Spin conditions in density-matrix bounds: NSS with N–S1–S2 at 165°, (5e, 4o)

The model geometry is Cs, with these bond lengths in Å: N–S1 1.55; S1–S2 1.94. Angle: S2–S1–N 117°. From there the angle N–S1–S2 is set to 165°. H is the Coulomb Hamiltonian of 5 electrons in the 4 natural orbitals of a ²A′ CASSCF/cc-pVDZ solution, with 17 inner orbitals (15 a′, 2 a″) kept full. This finite model is defined by its integrals in double precision, and its lower bounds say nothing about the continuum.

Orbitals (Cs labels; main atomic weights):
1 (a″): π(S1–S2); S2 3p 58%, S1 3p 40%
2 (a″): mixed π; N 2p 55%, S2 3p 23%
3 (a′): in-plane π*(N–S1); N 2p 74%, S1 3p 11%
4 (a″): π*(N–S1, S1–S2); N 2p 44%, S1 3p 39%

The determinant Φ with occupations |2210⟩ and unpaired spins up lies at −849.3168 hartree. E is H's lowest doublet eigenvalue, in millihartree (mEh) from there, and −E will be called the correlation energy. How much does each way of imposing the spin tighten the lower bound, and can the bounds order the doublet and the quartet of this H?

Energy bounds are rounded outwards (lower ones down, upper ones up). The gaps and percentages that follow come from the printed numbers, and are rounded up where marked ≤.

⟨H⟩ is linear in the one- and two-electron density matrices (the moments), so its minimum under conditions that every state obeys is a lower bound, here certified in interval arithmetic. The minimizing moments are called the optimum. With annihilators a, occupations n = a†a and their total N, ⟨B†B⟩ ≥ 0 for any linear combination B of monomials aa (D), a†a† (Q) or a†a (G). For aaa (T1) or a†aa (T2), the three-electron terms cancel in ⟨B†B + BB†⟩ ≥ 0. T2′ is ⟨B†B + CC†⟩ ≥ 0, where C is of type a†aa and B adds single annihilators to it.

Full CI (9 ²A′ functions) gives a state Ψ with the leading weights |2210⟩ 0.915, |2012⟩ 0.071, |2111⟩ 0.011, |0212⟩ 0.0022, |1211⟩ 0.00026 and occupations 1.995, 1.847, 1.000, 0.158. Ψ proves E ≤ −43.955 and is numerically exact, so a lower bound's gap to that is its own slack. The lowest quartet (⁴A′, led by |2111⟩ 0.955, |1211⟩ 0.036) is at most 54.664.

With only ⟨X(N − 5)⟩ = 0, for X = 1 or a†a, every spin is admitted. ⟨X(S_z − 1/2)⟩ = 0 admits every S ≥ 1/2. ⟨S²⟩ = 3/4 can also be put on spin-averaged moments. One can also fix ⟨S²⟩ together with any S_z of the doublet. In the top component, S_z = 1/2, which is Ψ's and has 3 ↑ and 2 ↓ electrons, ⟨S₋S₊⟩ = 3/4 − 1/2×3/2 = 0, so ⟨XS₊⟩ = 0 as well.

Lower bounds on E, with gaps over the correlation energy:
imposed | moments | DQG | DQG+T1 | DQG+T1+T2′ | seconds | ⟨S²⟩ at DQG
no spin | 53 | −46.41 (5.6%) | −44.350 (0.90%) | −43.956 (≤ 0.0023%) | 0.02/0.02/0.05 | 0.86
S², averaged | 53 | −45.707 (4.0%) | −44.238 (0.64%) | −43.956 (≤ 0.0023%) | 0.02/0.03/0.06 | 0.75
S_z = 1/2 alone | 114 | −43.956 (≤ 0.0023%) | −43.956 (≤ 0.0023%) | −43.956 (≤ 0.0023%) | 0.05/0.05/0.1 | 0.75
S², S_z = 1/2, S₊ | 114 | −43.956 (≤ 0.0023%) | −43.956 (≤ 0.0023%) | −43.956 (≤ 0.0023%) | 0.04/0.05/0.1 | 0.75

The top component closes 99.9% of the averaged DQG gap.

With averaged moments, the DQG optimum violates T1, for example on orbitals 2 [mixed π], 3 [in-plane π*(N–S1)] and 4 [π*(N–S1, S1–S2)]. Take B₁ = a₃↑a₂↓a₂↑ and B₂ = a₄↑a₃↓a₂↑ (braces are anticommutators).
rounded mean of | averaged Ψ | DQG
{B₁†, B₁} = n₂↑n₂↓n₃↑ + (1−n₂↑)(1−n₂↓)(1−n₃↑) = 1 − n₂↑ − n₂↓ − n₃↑ + n₂↑n₂↓ + n₂↑n₃↑ + n₂↓n₃↑ | 0.494 | 0.496
{B₂†, B₂} = n₂↑n₃↓n₄↑ + (1−n₂↑)(1−n₃↓)(1−n₄↑) | 0.009 | 0.003
{B₁†, B₂} = [n₂↑ + (1−n₂↑)]a†₂↓a†₃↑a₄↑a₃↓ = a†₂↓a†₃↑a₄↑a₃↓ | −0.052 | −0.085
In the last column the cross term's size exceeds the Cauchy–Schwarz limit √(0.496×0.003) = 0.039. For B = B₁ + 4B₂, ⟨B†B + BB†⟩ = 0.496 + 16×0.003 − 8×0.085 = −0.136, against 0.222 in the averaged Ψ.

With averaged moments, the DQG optimum violates T2, for example on orbitals 2 [mixed π], 3 [in-plane π*(N–S1)] and 4 [π*(N–S1, S1–S2)]. Take B₁ = a†₄↑a₃↑a₂↑ and B₂ = a†₂↓a₃↓a₂↑.
rounded mean of | averaged Ψ | DQG
{B₁†, B₁} = n₂↑n₃↑(1−n₄↑) + (1−n₂↑)(1−n₃↑)n₄↑ = n₄↑ + n₂↑n₃↑ − n₂↑n₄↑ − n₃↑n₄↑ | 0.495 | 0.495
{B₂†, B₂} = n₂↑(1−n₂↓)n₃↓ + (1−n₂↑)n₂↓(1−n₃↓) | 0.009 | 0.002
{B₁†, B₂} = [n₂↑ + (1−n₂↑)]a†₂↓a†₃↑a₄↑a₃↓ = a†₂↓a†₃↑a₄↑a₃↓ | −0.052 | −0.085
In the last column the cross term's size exceeds the Cauchy–Schwarz limit √(0.495×0.002) = 0.031. For B = B₁ + 4B₂, ⟨B†B + BB†⟩ = 0.495 + 16×0.002 − 8×0.085 = −0.153, against 0.223 in the averaged Ψ.

The quartet is bounded with averaged moments and ⟨S²⟩ = 15/4. With the top component's bounds and the two trial energies, that encloses its height above the doublet.
conditions | quartet ≥ | at least | at most
DQG | 54.663 | 54.663 − (−43.955) = 98.618 | 54.664 − (−43.956) = 98.620
DQG+T1 | 54.663 | 54.663 − (−43.955) = 98.618 | 54.664 − (−43.956) = 98.620
DQG+T1+T2′ | 54.663 | 54.663 − (−43.955) = 98.618 | 54.664 − (−43.956) = 98.620
DQG proves that the doublet is the lower of the two in these orbitals, and the last rung pins the splitting to a width of 0.002, or 0.0020% of the trial energies' difference.